Casimir bounds for spins 5/2 on a polyhedron of 4 triangles and 4 quadrilaterals

All 8 sites have spin s = 5/2. H = Σ J Sᵢ·Sⱼ over 14 bonds:
J = 1 on 1–2, 1–3, 1–5, 2–3, 2–8, 3–4, 3–7, 4–5, 4–6, 5–6, 5–8, 6–7, 6–8, 7–8
Bound E₀, the lowest of its 1,679,616 energies, by splitting H into solvable pieces.

Bounds are rounded outwards (lower ones down, upper ones up). Gaps, the slack and its shares come from the printed numbers.

If H is a sum of pieces, E₀ is at least the sum of their lowest eigenvalues. S(A) sums the spins on the sites A, so S(A)² = Σ s(s+1) + 2Σ Sᵢ·Sⱼ. Two such spins of sizes a and b, coupled to c (written a ⊗ b → c), have S(A)·S(B) = [c(c+1) − a(a+1) − b(b+1)]/2. Images are under (1 2)(4 7)(5 8).

Minimizing each bond, E₀ ≥ −14×(5/2)×(5/2 + 1) = −122.5. That would need S₃·S(1,2,4,7) = −4×8.75 = −35, below its minimum −27.5.

A star is a site with some of its neighbours. A linear program shares the couplings among stars:
  0.5 S₃·S(1,2,4,7) ≥ −0.5×(5/2)×(10 + 1) = −13.75
  0.5 S₅·S(1,4,6,8) ≥ −0.5×(5/2)×(10 + 1) = −13.75; likewise S₈·S(2,5,6,7)
  0.5 S₆·S(4,5,7,8) ≥ −0.5×(5/2)×(10 + 1) = −13.75
  0.5 S₁·S(2,3,5) ≥ −0.5×(5/2)×(15/2 + 1) = −10.625; likewise S₂·S(1,3,8)
  0.5 S₄·S(3,5,6) ≥ −0.5×(5/2)×(15/2 + 1) = −10.625; likewise S₇·S(3,6,8)
Pairs in several pieces get their full J: 2×0.5 = 1 on 1–2, 1–3, 1–5, 3–4, 4–5, 4–6, 5–6, 5–8 (and pairs equivalent by symmetry). So E₀ ≥ −13.75 − 2×13.75 − 13.75 − 2×10.625 − 2×10.625 = −97.5. No weights do better: ⟨Sᵢ·Sⱼ⟩ = −8.75 on 1–2, 5–8; −6.25 on 1–3, 1–5, 2–3, 2–8, 4–5, 5–6, 6–8, 7–8; −7.5 on 3–4, 3–7, 4–6, 6–7 obeys all such inequalities at this energy. But it makes S(1,2,3)² = 26.25 + 2×(−8.75 − 2×6.25) = −16.25, below its minimum 0.75.

Adding triangles:
  0.5 S(1,2,3)² ≥ 0.5×(1/2)×(3/2) = 0.375
  S₃·S(4,7) ≥ −(5/2)×(5 + 1) = −15
  0.5 S(4,5,6)² ≥ 0.5×(1/2)×(3/2) = 0.375; likewise S(6,7,8)²
  0.5 S₅·S(1,8) ≥ −0.5×(5/2)×(5 + 1) = −7.5; likewise S₈·S(2,5)
  0.5 S₁·S₅ ≥ −0.5×(5/2)×(5/2 + 1) = −4.375; likewise S₂·S₈
Pairs in several pieces get their full J: 2×0.5 = 1 on 1–5, 5–8 (and pairs equivalent by symmetry). Subtract the squares' s(s+1) terms, 4.5×8.75 = 39.375. So E₀ ≥ 0.375 − 15 + 2×0.375 − 2×7.5 − 2×4.375 − 39.375 = −77. Bicliques such as S(1,4)·S(3,5) gain nothing.

S(A)², S(B)² and S(A)·S(B) commute, so mixed pieces are solvable too, bonded or not:
  (1/2) S₁·S(2,3,5) + (139/1000) S(2,3,5)² is least at 5/2 ⊗ 7/2 → 1: (1/2)×(−45/4) + (139/1000)×(63/4) = −13743/4000 [2 images]
  −(83/125) S₃·S(5,6,8) + (307/1000) S(5,6,8)² is least at 5/2 ⊗ 5/2 → 5: −(83/125)×(25/4) + (307/1000)×(35/4) = −1171/800
  S₄·S(3,5,6) + (193/1000) S(3,5,6)² is least at 5/2 ⊗ 11/2 → 3: (−65/4) + (193/1000)×(143/4) = −37401/4000 [2 images]
  (111/500) S₁·S₃ ≥ −(111/500)×(5/2)×(5/2 + 1) = −777/400; likewise S₂·S₃
  (1/2) S₁·S₅ ≥ −(1/2)×(5/2)×(5/2 + 1) = −35/8; likewise S₂·S₈
  −(139/500) S₁·S₈ ≥ −(139/500)×(5/2)×(5/2) = −139/80; likewise S₂·S₅
  −(27/250) S₃·S₆ ≥ −(27/250)×(5/2)×(5/2) = −27/40
  (193/500) S₅·S₈ ≥ −(193/500)×(5/2)×(5/2 + 1) = −1351/400
Pairs in several pieces get their full J: 2×1/2 = 1 on 1–2, 1–5; 1/2 + 139/500 + 111/500 = 1 on 1–3; 139/500 − 139/500 = 0 on 1–8; 193/500 + 139/500 − 83/125 = 0 on 3–5; 2×193/500 − 27/250 − 83/125 = 0 on 3–6; 307/500 + 193/500 = 1 on 5–6, 5–8 (and pairs equivalent by symmetry). Subtract the squares' s(s+1) terms, (2913/1000)×(35/4) = 20391/800. So E₀ ≥ −2×13743/4000 − 1171/800 − 2×37401/4000 − 2×777/400 − 2×35/8 − 2×139/80 − 27/40 − 1351/400 − 20391/800 = −72687/1000.

Any state's mean energy bounds E₀ from above. A collinear state with 2, 3, 5, 6 down frustrates 2–3, 5–6, 7–8 and gives −11×6.25 + 3×6.25 = −50. In a coupled state Sᵢ acts as gᵢS(A) (projection theorem), with g = 1 at first. Joining A to B adds the energy K times the product S(A)·S(B), where K = Σ J gᵢgⱼ over the bonds between them:
  Align S(1,8) to 5: g = 1/2.
  Align S(3,6) to 5: g = 1/2.
  Align S(4,7) to 5: g = 1/2.
  S(1,8) with S₅, 5 ⊗ 5/2 → 5/2: product (8.75 − 30 − 8.75)/2 = −15, K = 2×1×(1/2) = 1, energy −15; g scales by (30 − 15)/8.75 = 12/7 and −5/7.
  S(1,5,8) with S₂, 5/2 ⊗ 5/2 → 1: product (2 − 8.75 − 8.75)/2 = −7.75, K = 2×1×(6/7) = 12/7, energy −93/7; g scales by 1/2 and 1/2.
  S(1,2,5,8) with S(4,7), 1 ⊗ 5 → 6: product (42 − 2 − 30)/2 = 5, K = 1×(−5/14)×(1/2) + 1×(3/7)×(1/2) = 1/28, energy 5/28; g scales by (2 + 5)/42 = 1/6 and 5/6.
  S(1,2,4,5,7,8) with S(3,6), 6 ⊗ 5 → 1: product (2 − 42 − 30)/2 = −35, K = 2×1×(1/14)×(1/2) + 1×(1/12)×(1/2) + 4×1×(5/12)×(1/2) + 1×(−5/84)×(1/2) = 11/12, energy −385/12.
So E₀ ≤ −15 − 93/7 + 5/28 − 385/12 = −1264/21, with S = 1.

method | certified E₀ | relative gap to −64.436
14 bonds | ≥ −122.500 | 90%
+ 60 stars | ≥ −97.500 | 51%
+ 4 triangles | ≥ −77.000 | 19%
+ 6 bicliques | ≥ −77.000 | 19%
13 pieces as above | ≥ −72.687 | 13%
best mixed pieces found (0.1 s) | ≥ −67.129 | 4.2%
SDP, ⟨O†O⟩ ≥ 0 for O linear in the spins (16 moments, <0.1 s) | ≥ −77.165 | 20%
SDP, O quadratic (230 moments, 0.1 s) | ≥ −65.320 | 1.4%
collinear | ≤ −50.000 | 22%
coupled | ≤ −60.190 | 6.6%
matrix-product state (80 multiplets kept, S = 0, 1 s) | ≤ −64.436 | 0

Uncertified ⟨Sᵢ·Sⱼ⟩, averaged over images, in the matrix-product state (coupled state in brackets): −6.40 (−6.64) on 1–2, −1.92 (−1.35) on 1–3, −7.32 (−7.07) on 1–5, −6.50 (−7.29) on 3–4, −3.94 (0.09) on 4–5, −6.70 (−7.29) on 4–6, 0.72 (−0.10) on 5–6, −6.72 (−7.50) on 5–8. The last split's slack, −64.436 + 72.687 = 8.251, divides among its pieces by how far their means in that state (from unrounded correlations) exceed their minima:
piece | mean | minimum | share with images
0.222 S₁·S₃ | −0.43 | −1.9425 | 37%
0.5 S₁·S₅ | −3.66 | −4.375 | 17%
0.5 S₁·S(2,3,5) + 0.139 S(2,3,5)² | −2.86 | −13743/4000 | 14%
−0.664 S₃·S(5,6,8) + 0.307 S(5,6,8)² | −0.55 | −1171/800 | 11%
0.386 S₅·S₈ | −2.59 | −3.3775 | 10%
S₄·S(3,5,6) + 0.193 S(3,5,6)² | −9.06 | −37401/4000 | 7%
−0.278 S₁·S₈ | −1.57 | −1.7375 | 4%
−0.108 S₃·S₆ | −0.656 | −0.675 | <0.5%